Weighted clusters for the spin-1/2 Heisenberg model on a modulated square lattice, J = (−1, −0.4, 0.8)

Spins 1/2 sit on an infinite square lattice with a periodic pattern of couplings. Its 2D cell has five sites (A1, A2, B, C1, C2), and B(1,0) is B shifted by (1,0) cells. Each cell's ten bonds form three symmetry classes:
class 1, J₁ = −1: A1–B, A1–B(1,0), A2–B, A2–B(−1,0) (making one-dimensional strands)
class 2, J₂ = −0.4: A1–C1, A1–C1(1,0), A2–C2(0,−1), A2–C2(−1,−1) (making chains)
class 3, J₃ = 0.8: C1–C2, C1–C2(−1,0) (making chains)
H = Σ J Sᵢ·Sⱼ counts each bond once, with ħ = 1. Bound the ground-state energy per site, e.

Bounds are rounded outwards (lower ones down, upper ones up). Unless stated otherwise, gaps and percentages come from the printed numbers.

Let c₁, c₂, c₃ be the means of ⟨S·S⟩ over each class. Then e = −0.8 c₁ − 0.32 c₂ + 0.32 c₃. Adding angular momenta shows −c₁ ≥ −1/4 on a bond, −c₂ ≥ −1/4 on a bond and 2c₃ ≥ −1 on a two-arm star (C1, C2, C2(−1,0)). Multiplying by 0.8, 0.32 and 0.16 and summing gives e ≥ −0.4400.

Any state bounds e from above. These repeat a unit along the given cell vectors, perhaps with commuting or disjoint gates on top, so that interval arithmetic can evaluate them on the infinite lattice.
optimized unit | repeated by | e ≤
ten unentangled spins | (1,0) (1,−2) | −0.36 + 10⁻⁶
ten spins with 20 commuting gates exp(−iθSᶻSᶻ), one a bond, in local axes | (1,0) (1,−2) | −0.3932
two 10-site clusters | (2,0) (0,2) | −0.3876
two 10-site clusters joined by four 4-site gates | (2,0) (1,−2) | −0.3960

For Anderson's cluster bound, spread one cell's total couplings, −4 for c₁, −1.6 for c₂ and 1.6 for c₃, over the matching terms in a cluster, to make an operator W. Averaged over its symmetry copies, ⟨W⟩ = 5e in the ground state, so e ≥ λ/5 for its lowest eigenvalue λ. The weights can be tuned, and other terms added with weights that cancel over equivalent places, since neither changes that average. These are six of 49 clusters tried with tuned weights, each the best trade-off of bound and simplicity in its size range, except V, picked as a weaker contrast:
I, a class-2 bond with four of its six neighbours: A1, C1, C1(1,0), C2, B, C2(−1,0)
II, C1 with its four neighbours and three further sites: C1, A1, A1(−1,0), B, C2, C2(−1,0), C1(1,0), C1(−1,0)
III, C1 with its four neighbours and six further sites: C1, A1, A1(−1,0), B, C2, C2(−1,0), A2(0,1), C1(1,0), C1(−1,0), B(1,0), B(−1,0)
IV, C1 with its four neighbours and eight further sites: C1, A1, A1(−1,0), B, C2, C2(−1,0), A2(0,1), C1(1,0), C1(−1,0), B(1,0), B(−1,0), A1(1,0), A1(−2,0)
V, B with its four neighbours and eight further sites: B, A1, A2, A1(−1,0), A2(1,0), B(1,0), B(−1,0), C1, C2(0,−1), C2, C1(0,−1), C2(−1,0), C1(1,−1)
VI, B with its four neighbours and ten further sites: B, A1, A2, A1(−1,0), A2(1,0), C1, C2(0,−1), C1(1,0), C1(−1,0), C2(1,−1), C2(−1,−1), C2, C1(0,−1), C2(−1,0), C1(1,−1)

The table has certified lower bounds on e, with the number of free weights in brackets. The gap is from a row's best bound to the best trial state's energy, relative to that energy's magnitude, 0.3960.
cluster | sites | bonds by class | equal weights | tuned weights | added pair terms | added four-site terms | gap | seconds
I | 6 | 1+2+3 | −0.4221 | −0.4153 (3) | −0.4128 (5) | −0.4128 (7) | 4.2% | 0.1
II | 8 | 2+4+4 | −0.4149 | −0.4056 (2) | −0.4055 (3) | −0.4055 (4) | 2.4% | 0.2
III | 11 | 4+6+4 | −0.4126 | −0.4035 (4) | −0.4028 (10) | −0.4027 (47) | 1.7% | 1
IV | 13 | 6+8+4 | −0.4112 | −0.4030 (6) | −0.4012 (16) | not run | 1.3% | 2
V | 13 | 8+4+4 | −0.4150 | −0.4150 (1) | −0.4150 (2) | not run | 4.8% | 0.5
VI | 15 | 4+8+8 | −0.4139 | −0.4038 (2) | −0.4034 (6) | not run | 1.9% | 13
On IV, tuned weights close 54% of the gap from −0.4112 and added pair terms 12%. The 11 sites of III beat the 13 of V by 0.0123.

Number the sites of III from 1 to 11. Each row's terms share its weight evenly.
for | terms | equal weight | mean in a ground state of that W | tuned weight
c₁ | 2–4, 3–4 | −2 | 0.250 | −1.341
c₁ | 2–10, 3–11 | −2 | 0.249 | −2.659
c₂ | 1–2, 1–3 | −8/15 | 0.215 | −1.865
c₂ | 2–8, 3–9 | −8/15 | 0.204 | 0.265
c₂ | 5–7, 6–7 | −8/15 | 0.214 | 0
c₃ | 1–5, 1–6 | 0.8 | −0.372 | 1.258
c₃ | 5–8, 6–9 | 0.8 | −0.537 | 0.342
Equal weights let c₃ be −0.537 on 5–8 but −0.372 on the equivalent 1–5. Tuning gives these two terms the weights 0.17 and 0.63, and both means become −0.418 in a mixture of the tuned W's lowest states. For total Sᶻ = 3/2, 5/2, 7/2, 9/2, 11/2, W's lowest levels are −2.0172, −2.0172, −2.0172, −1.6853, −1.0000, and no other sector goes below the least of them. With these rounded weights, interval Cholesky factorization proves W ≥ −2.0172, so e ≥ −0.4035.

That optimum still tells apart operators that the lattice makes equivalent. Added terms equalize the sets (a), (b) and (c) in turn, each the best of up to four tried, using three of the six further free weights.
set | added terms | mean just before its turn | weight
(a) | S·S on 1–10, 1–11 | 0.208 | −0.48
(a) | S·S on 4–8, 4–9 | 0.216 | 0.48
(b) | S·S on 2–6, 3–5 | −0.254 | 0.06
(b) | S·S on 7–8, 7–9 | −0.284 | −0.06
(c) | S·S on 1–4 | 0.210 | −0.12
(c) | S·S on 8–10, 9–11 | 0.219 | 0.12
The seven earlier weights are now −3.61, −0.39, −0.84, −0.42, −0.34, 1.21, 0.39. With this rounding, W ≥ −2.0144, so e ≥ −0.4029, a gain of 0.0006. With unrounded weights, the three steps bring 56.5%, 24.6% and 18.9% of the gain. The table's −0.4028 comes from a separate certificate, with all ten free weights tuned to seven decimals.

The best lower bound is the table's entry for IV with added pair terms, whose certificate isn't printed. So −0.4012 ≤ e ≤ −0.3960, which is 0.0360 to 0.0412 below the unentangled state's −0.36. Quantum Monte Carlo on 880 sites at temperature 1/40 gives an uncertified −0.3979 ± 0.0001, 63% of the way from the lower bound to the upper.
uncertified mean | optimum of cluster IV | best trial state | difference × coefficient in e
c₁ | 0.2495 | 0.2497 | −0.0002
c₂ | 0.2165 | 0.2072 | 0.0030
c₃ | −0.4135 | −0.4061 | 0.0024
The last column adds up to 0.0052, which is cluster IV's gap.

Retuning cluster IV, without added terms, at other values of J₃ gives these bounds, beside its uncertified means:
J₃ | e ≥ | c₁ | c₂ | c₃
0.2 | −0.3071 | 0.25 | 0.24 | −0.37
0.4 | −0.3376 | 0.25 | 0.23 | −0.39
0.6 | −0.3698 | 0.25 | 0.23 | −0.41
1 | −0.4368 | 0.25 | 0.21 | −0.43
1.2 | −0.4712 | 0.25 | 0.20 | −0.43
1.6 | −0.5412 | 0.25 | 0.19 | −0.44
Used as a trial state at another J₃, the original ground state has energy e + (0.4 c₃)(J₃ − 0.8), which can't be below that row's bound. Since e ≤ −0.3960, J₃ = 1.6 gives c₃ ≥ (−0.5412 + 0.3960)/0.32 ≥ −0.454 and J₃ = 0.2 gives c₃ ≤ (−0.3071 + 0.3960)/(−0.24) ≤ −0.370.